Testing nine moments of two boson modes

The a are boson annihilation operators. Does any state have these means?
  (a) ⟨a₁⟩ = −0.2, ⟨a₁²⟩ = 0, ⟨a₁³⟩ = 0, ⟨a₂²⟩ = −0.7, ⟨a₁a₂²⟩ = 0.4, ⟨a₁†a₁⟩ = 0.1, ⟨a₁†²a₁²⟩ = 0.3, ⟨a₂†²a₁²⟩ = −0.4, ⟨a₂†²a₂²⟩ = 1
  (b) ⟨a₁⟩ = −0.56, ⟨a₁²⟩ = 0.46, ⟨a₁³⟩ = −0.3, ⟨a₂²⟩ = −0.12, ⟨a₁a₂²⟩ = 0, ⟨a₁†a₁⟩ = 0.52, ⟨a₁†²a₁²⟩ = 0.22, ⟨a₂†²a₁²⟩ = −0.24, ⟨a₂†²a₂²⟩ = 1.38
  (c) ⟨a₁⟩ = 0, ⟨a₁²⟩ = 0.4, ⟨a₁³⟩ = 0, ⟨a₂²⟩ = 0.4, ⟨a₁a₂²⟩ = −0.2, ⟨a₁†a₁⟩ = 0.2, ⟨a₁†²a₁²⟩ = 0.2, ⟨a₂†²a₁²⟩ = 0.2, ⟨a₂†²a₂²⟩ = 0.2
  (d) ⟨a₁⟩ = −0.66, ⟨a₁²⟩ = 0.38, ⟨a₁³⟩ = 0, ⟨a₂²⟩ = −0.04, ⟨a₁a₂²⟩ = 0.2, ⟨a₁†a₁⟩ = 0.78, ⟨a₁†²a₁²⟩ = 0.26, ⟨a₂†²a₁²⟩ = 0.32, ⟨a₂†²a₂²⟩ = 0.44

(a) For A = x₁ + x₂·a₁† + x₃·a₁² + x₄·a₂² with real x, every state has ⟨A†A⟩ = xᵀMx ≥ 0. Here Mᵢⱼ is the real part of ⟨Oᵢ†Oⱼ⟩, for the operators O in A. The given means are real, so the adjoint of each operator has the same mean:
  M₁₁ = 1; M₁₂ = ⟨a₁⟩; M₁₃ = ⟨a₁²⟩; M₁₄ = ⟨a₂²⟩
  M₂₂ = 1 + ⟨a₁†a₁⟩; M₂₃ = ⟨a₁³⟩; M₂₄ = ⟨a₁a₂²⟩
  M₃₃ = ⟨a₁†²a₁²⟩; M₃₄ = ⟨a₂†²a₁²⟩
  M₄₄ = ⟨a₂†²a₂²⟩
With the given numbers, M = [[1, −0.2, 0, −0.7], [−0.2, 1.1, 0, 0.4], [0, 0, 0.3, −0.4], [−0.7, 0.4, −0.4, 1]]. No principal 2 × 2 minor is negative. Completing squares,
  10xᵀMx = (1/3)(3x₃ − 4x₄)² + (1/10)(10x₁ − 2x₂ − 7x₄)² + (1/265)(53x₂ + 13x₄)² − (277/318)x₄².

The squared forms are independent, so a negative coefficient makes xᵀMx negative for some x, and no state has these means. For example, A = 2 − a₁† + 4a₁² + 3a₂² demands 5 − 4⟨a₁⟩ + 16⟨a₁²⟩ + ⟨a₁†a₁⟩ + 12⟨a₂²⟩ − 6⟨a₁a₂²⟩ − 8⟨a₁³⟩ + 24⟨a₂†²a₁²⟩ + 16⟨a₁†²a₁²⟩ + 9⟨a₂†²a₂²⟩ ≥ 0, but 5 − 4·(−0.2) + 0.1 + 12·(−0.7) − 6·0.4 + 24·(−0.4) + 16·0.3 + 9 = −0.7.

(b) With the given numbers, M = [[1, −0.56, 0.46, −0.12], [−0.56, 1.52, −0.3, 0], [0.46, −0.3, 0.22, −0.24], [−0.12, 0, −0.24, 1.38]]. Completing squares,
  50xᵀMx = (3/23)(−2x₁ − 4x₃ + 23x₄)² + (5/943)(101x₁ − 69x₂ + 41x₃)² + (1/85321)(367x₁ + 2081x₂)² − (12878/2081)x₁².

No state has these means: A = 2 − 5a₁² − a₂² demands 4 − 20⟨a₁²⟩ − 4⟨a₂²⟩ + 10⟨a₂†²a₁²⟩ + 25⟨a₁†²a₁²⟩ + ⟨a₂†²a₂²⟩ ≥ 0, but 4 − 20·0.46 − 4·(−0.12) + 10·(−0.24) + 25·0.22 + 1.38 = −0.24.

(c) With the given numbers, M = [[1, 0, 0.4, 0.4], [0, 1.2, 0, −0.2], [0.4, 0, 0.2, 0.2], [0.4, −0.2, 0.2, 0.2]]. Completing squares,
  5xᵀMx = (1/6)(6x₂ − x₄)² + (2x₁ + x₃ + x₄)² + x₁² − (1/6)x₄².

No state has these means: A = a₁† − 3a₁² + 4a₂² demands 1 + ⟨a₁†a₁⟩ + 8⟨a₁a₂²⟩ − 6⟨a₁³⟩ − 24⟨a₂†²a₁²⟩ + 9⟨a₁†²a₁²⟩ + 16⟨a₂†²a₂²⟩ ≥ 0, but 1 + 0.2 + 8·(−0.2) − 24·0.2 + 9·0.2 + 16·0.2 = −0.2.

(d) With the given numbers, M = [[1, −0.66, 0.38, −0.04], [−0.66, 1.78, 0, 0.2], [0.38, 0, 0.26, 0.32], [−0.04, 0.2, 0.32, 0.44]]. Completing squares,
  50xᵀMx = (1/13)(19x₁ + 13x₃ + 16x₄)² + (10/39)(−33x₁ + 13x₂ + 3x₄)² + (1/411)(231x₁ + 137x₂)² − (52996/137)x₁².

No state has these means: A = 1 − 2a₁² + a₂² demands 1 − 4⟨a₁²⟩ + 2⟨a₂²⟩ − 4⟨a₂†²a₁²⟩ + 4⟨a₁†²a₁²⟩ + ⟨a₂†²a₂²⟩ ≥ 0, but 1 − 4·0.38 + 2·(−0.04) − 4·0.32 + 4·0.26 + 0.44 = −0.4.